The order of the low levels of BeLiH⁶⁺ (line with spacings R and 2R, R = 1 bohr)

Two electrons move in the continuum around fixed nuclei: Be, H and Li lie on a line in that order, with spacings R and 2R, where R = 1. In atomic units Ĥ = h₁ + h₂ + 1/r₁₂, with h = −∇²/2 − 4/r_Be − 1/r_H − 3/r_Li. Energies omit the nuclear repulsion, 4/1 + 3/2 + 12/3 = 9.5. The point group is C∞v, of whose rotations about the z axis only multiples of 45° are used to sort the states. Levels are numbered 1¹Σ⁺, 2¹Σ⁺, … in each sector. How much of their order can be proved?

Bounds are rounded outwards (lower ones down, upper ones up). Gaps come from the printed numbers.

The states of h below −1.99 are counted by the eigenvalues above 1 of its Birman–Schwinger kernel. Expanding that in 1518 Sturmians, with a bound on the rest, shows that eigenvalue number 18 is at most 0.972, so there are only 17: 7×σ + 4×π + δ. Gaussian orbitals |i⟩ approximate those, and 6×σ + δ + 3×π more allow for correlation. Bounds on their residuals prove h ≥ Σ eᵢ|i⟩⟨i| − 1.99(1 − P), where P projects on all 31. These are the main ones used below, with their radius about the centre of charge, their mean inverse distance from each kind of centre (which shows where they sit) and their e:

orbital | √⟨r²⟩ | ⟨1/r_Be⟩ | ⟨1/r_H⟩ | ⟨1/r_Li⟩ | e
1σ | 1.30 | 3.99 | 1.03 | 0.34 | −10.026
2σ | 1.80 | 0.34 | 0.52 | 2.97 | −6.357
3σ | 0.999 | 1.08 | 1.70 | 0.53 | −4.793
1π | 1.57 | 1.04 | 0.85 | 0.36 | −3.796
4σ | 2.1 | 1.05 | 0.64 | 0.31 | −3.405
5σ | 1.6 | 0.72 | 0.79 | 0.84 | −3.035
2π | 2.0 | 0.47 | 0.56 | 0.72 | −2.939

Without repulsion a configuration has its bare energy, the sum of its e. A state with an electron outside P is only known to lie above −10.026 − 1.99 = −12.016, a ceiling on every bound from these orbitals. Bazley's projection restores part of the repulsion: by Cauchy–Schwarz, 1/r₁₂ is at least the operator that is (Q r₁₂ Q)⁻¹ on a set Q of configurations and 0 elsewhere, so that replacement lowers every level. Here Q holds all 961 products, and the true Ĥ in the same space gives upper bounds (16 s). Each gap is relative to the level's distance below the one-electron ion at −10.017.

level | leading configuration (uncertified) | its bare energy | lower | upper | gap
1¹Σ⁺ | (1σ)² 98% | −10.026 − 10.026 = −20.052 | −17.935 | −17.688 | 3.2%
2¹Σ⁺ | 1σ 2σ over 99% | −10.026 − 6.357 = −16.383 | −16.042 | −16.025 | 0.28%
1³Σ⁺ | 1σ 2σ over 99% | −10.026 − 6.357 = −16.383 | −16.042 | −16.025 | 0.28%
2³Σ⁺ | 1σ 3σ 97% | −10.026 − 4.793 = −14.819 | −13.978 | −13.954 | 0.61%
3¹Σ⁺ | 1σ 3σ 93% | −10.026 − 4.793 = −14.819 | −13.867 | −13.809 | 1.5%
1³Π | 1σ 1π 90% | −10.026 − 3.796 = −13.822 | −12.977 | −12.954 | 0.78%
1¹Π | 1σ 1π 81% | −10.026 − 3.796 = −13.822 | −12.920 | −12.886 | 1.2%
3³Σ⁺ | 1σ 4σ 95% | −10.026 − 3.405 = −13.431 | −12.647 | −12.599 | 1.9%
4¹Σ⁺ | 1σ 4σ 85% | −10.026 − 3.405 = −13.431 | −12.576 | −12.490 | 3.5%
2³Π | 1σ 2π 87% | −10.026 − 2.939 = −12.965 | −12.520 | −12.495 | 1.0%
2¹Π | 1σ 2π 78% | −10.026 − 2.939 = −12.965 | −12.495 | −12.459 | 1.5%
4³Σ⁺ | 1σ 5σ 97% | −10.026 − 3.035 = −13.061 | −12.484 | −12.437 | 1.9%
5¹Σ⁺ | 1σ 5σ 87% | −10.026 − 3.035 = −13.061 | −12.411 | −12.310 | 4.4%

The same calculation puts every other level at −12.276 or above, so exactly 5·1 + 2·2 + 4·3 + 2·6 = 33 states lie lower, counting each level's spin and spatial degeneracy. The proved order is 1¹Σ⁺ < {2¹Σ⁺, 1³Σ⁺} < 2³Σ⁺ < 3¹Σ⁺ < 1³Π < 1¹Π < 3³Σ⁺ < {4¹Σ⁺, 2³Π, 2¹Π, 4³Σ⁺} < 5¹Σ⁺, with chains of overlapping enclosures in braces. Within braces, 4¹Σ⁺ and 2³Π lie below 4³Σ⁺. Repulsion puts 2¹Π below 5¹Σ⁺, although 1σ 2π starts 0.096 above 1σ 5σ.

Separate Temple–Lehmann bounds with correlated Gaussians narrow 1¹Σ⁺ to [−17.7032621, −17.7031863], 1³Σ⁺ to [−16.0257824, −16.0257557] and 1³Π to [−12.96040, −12.95780].

Where one configuration makes up at least half of both a triplet and a singlet of the same symmetry, the best of these enclosures test Hund's rule. The means are those of the pure configuration in each spin:

configuration | levels | ⟨r₁₂⟩ | ⟨1/r₁₂⟩ | singlet − triplet | lower level
1σ 2σ | 1³Σ⁺, 2¹Σ⁺ | 2.99, 2.99 | 0.343, 0.343 | [−0.0162443, 0.0007824] | undecided
1σ 3σ | 2³Σ⁺, 3¹Σ⁺ | 1.32, 1.25 | 0.898, 1.09 | [0.087, 0.169] | triplet
1σ 1π | 1³Π, 1¹Π | 1.29, 1.22 | 0.939, 1.09 | [0.03780, 0.07440] | triplet
1σ 4σ | 3³Σ⁺, 4¹Σ⁺ | 1.42, 1.38 | 0.852, 1.02 | [0.023, 0.157] | triplet
1σ 2π | 2³Π, 2¹Π | 2.63, 2.62 | 0.457, 0.480 | [0.000, 0.061] | undecided
1σ 5σ | 4³Σ⁺, 5¹Σ⁺ | 2.12, 2.10 | 0.606, 0.704 | [0.026, 0.174] | triplet